An electron in a disc with a magnetic field and a flux line: Temple and Lehmann bounds

In effective atomic units, H = ½(−i∇ + A)² acts in the 2D continuum region r < 5, with ψ = 0 at r = 5. The vector potential A_φ = 0.125r + 0.5/r describes a uniform field B = 0.25 and a line of 0.5 flux quanta at the centre. States go as e^(imφ). The wave function is regular at r = 0. Enclose E, the lowest level with m = −1. Levels are counted within that sector.

Bounds, including intermediate ones, are rounded outwards (lower ones down, upper ones up). Gaps and percentages come from the printed numbers.

If E < ρ ≤ E₂, the second level, then (H − E)(H − ρ) ≥ 0. That gives Temple's E ≥ ⟨H⟩ − variance/(ρ − ⟨H⟩) whenever ⟨H⟩ < ρ. Here ½(m/r + A_φ)² = 0.125/r² − 0.0625 + 0.0078125r², so the kinetic energy has angular momentum 1/2. Since −0.0625 + 0.0078125r² ≥ −0.0625, and the second level without it is at least 0.7895, E₂ ≥ 0.7270. Rounding down, take ρ = 0.72.

Put r = 5x and write the radial function as r^(1/2) f(x). On 0 < x < 1,
  Hf = [−64x f″ − 128f′ − (200x − 625x³)f]/(3200x).
The measure is x² dx, and f needs f(1) = 0. The first three basis functions are
  f₁ = 1 − x²,  Hf₁ = 23/400 + (33/128)x² − (25/128)x⁴
  f₂ = x² − x⁴,  Hf₂ = −3/25 + (27/80)x² + (33/128)x⁴ − (25/128)x⁶
  f₃ = x⁴ − x⁶,  Hf₃ = −(2/5)x² + (311/400)x⁴ + (33/128)x⁶ − (25/128)x⁸
i, j | ⟨fᵢ, fⱼ⟩ | ⟨fᵢ, Hfⱼ⟩ | ⟨Hfᵢ, Hfⱼ⟩
1, 1 | 8/105 | 2041/126000 | 78799/14080000
1, 2 | 8/315 | 10429/1386000 | 6166501/1048320000
2, 2 | 8/693 | 38041/6006000 | ≈0.00943106347
1, 3 | 8/693 | 15503/3603600 | ≈0.00566713850
2, 3 | 8/1287 | 5539/1201200 | ≈0.0105030356
3, 3 | 8/2145 | 34181/8751600 | ≈0.0130762090

Alone, f₁ has ⟨H⟩ = 2041/9600 ≈ 0.2126 and variance 0.02825. Subtracting 0.02825/0.5074 ≈ 0.0557 gives E ≥ 0.1569.
The 2×2 secular equation ε² − 1.22524ε + 0.196037 ≈ 0 has roots 0.18923 and 1.0361 (rounded up), so E ≤ 0.18923. Lehmann's vector, which maximizes the Temple bound, is near
  f = 2f₁ − f₂ = 2 − 3x² + x⁴,
  Hf = 47/200 + (57/320)x² − (83/128)x⁴ + (25/128)x⁶,
with ⟨H⟩ ≈ 0.191084 and variance 0.0020864. Subtracting 0.0020864/0.52892 ≈ 0.003945 gives E ≥ 0.18713.
The 3×3 secular equation ε³ − 3.90377ε² + 3.04682ε − 0.441555 ≈ 0 has roots 0.18805, 0.80736 and 2.9084 (rounded up), so E ≤ 0.18805. Lehmann's vector is near
  f = 26f₁ − 22f₂ + 7f₃ = 26 − 48x² + 29x⁴ − 7x⁶,
  Hf = 827/200 − (1127/320)x² − (2123/400)x⁴ + (781/128)x⁶ − (175/128)x⁸,
with ⟨H⟩ ≈ 0.1883000 and variance 1.794e-4. Subtracting 1.794e-4/0.5317 ≈ 0.0003374 gives E ≥ 0.187962.

More polynomials close the gap, which is given relative to Δ = E₂ − E ≈ 0.602:
functions | Ritz upper | Temple with Ritz's vector | Lehmann lower | gap/Δ | seconds
1 | 0.213 | 0.156 | 0.156 | 0.095 | 0.002
2 | 0.1893 | 0.1804 | 0.1872 | 0.0035 | 0.002
3 | 0.188049 | 0.187627 | 0.187966 | 1.4e-4 | 0.002
4 | 0.1880259 | 0.1880162 | 0.1880232 | 4.5e-6 | 0.003
6 | 0.18802554743 | 0.18802554658 | 0.18802554722 | 3.5e-10 | 0.006

The lower bound that each floor gives, with three functions (the last is min Hψ/ψ for a polynomial with one node):
floor | ρ | Lehmann
potential's minimum | 0.727 | 0.1879712
local energy | 0.79 | 0.1880237
At ρ = 0.72, raising the lower bound from 0.187966 to 0.18802554722 closes 72% of the 3-function gap.

The sector's lowest level of H + gr² is concave in g, with slope ⟨r²⟩. Local-energy bounds put it above 0.194535 at g = 0.001, above 0.181450 at g = −0.001 and below 0.188026 at g = 0. The two chords give 6.509 ≤ ⟨r²⟩ ≤ 6.576.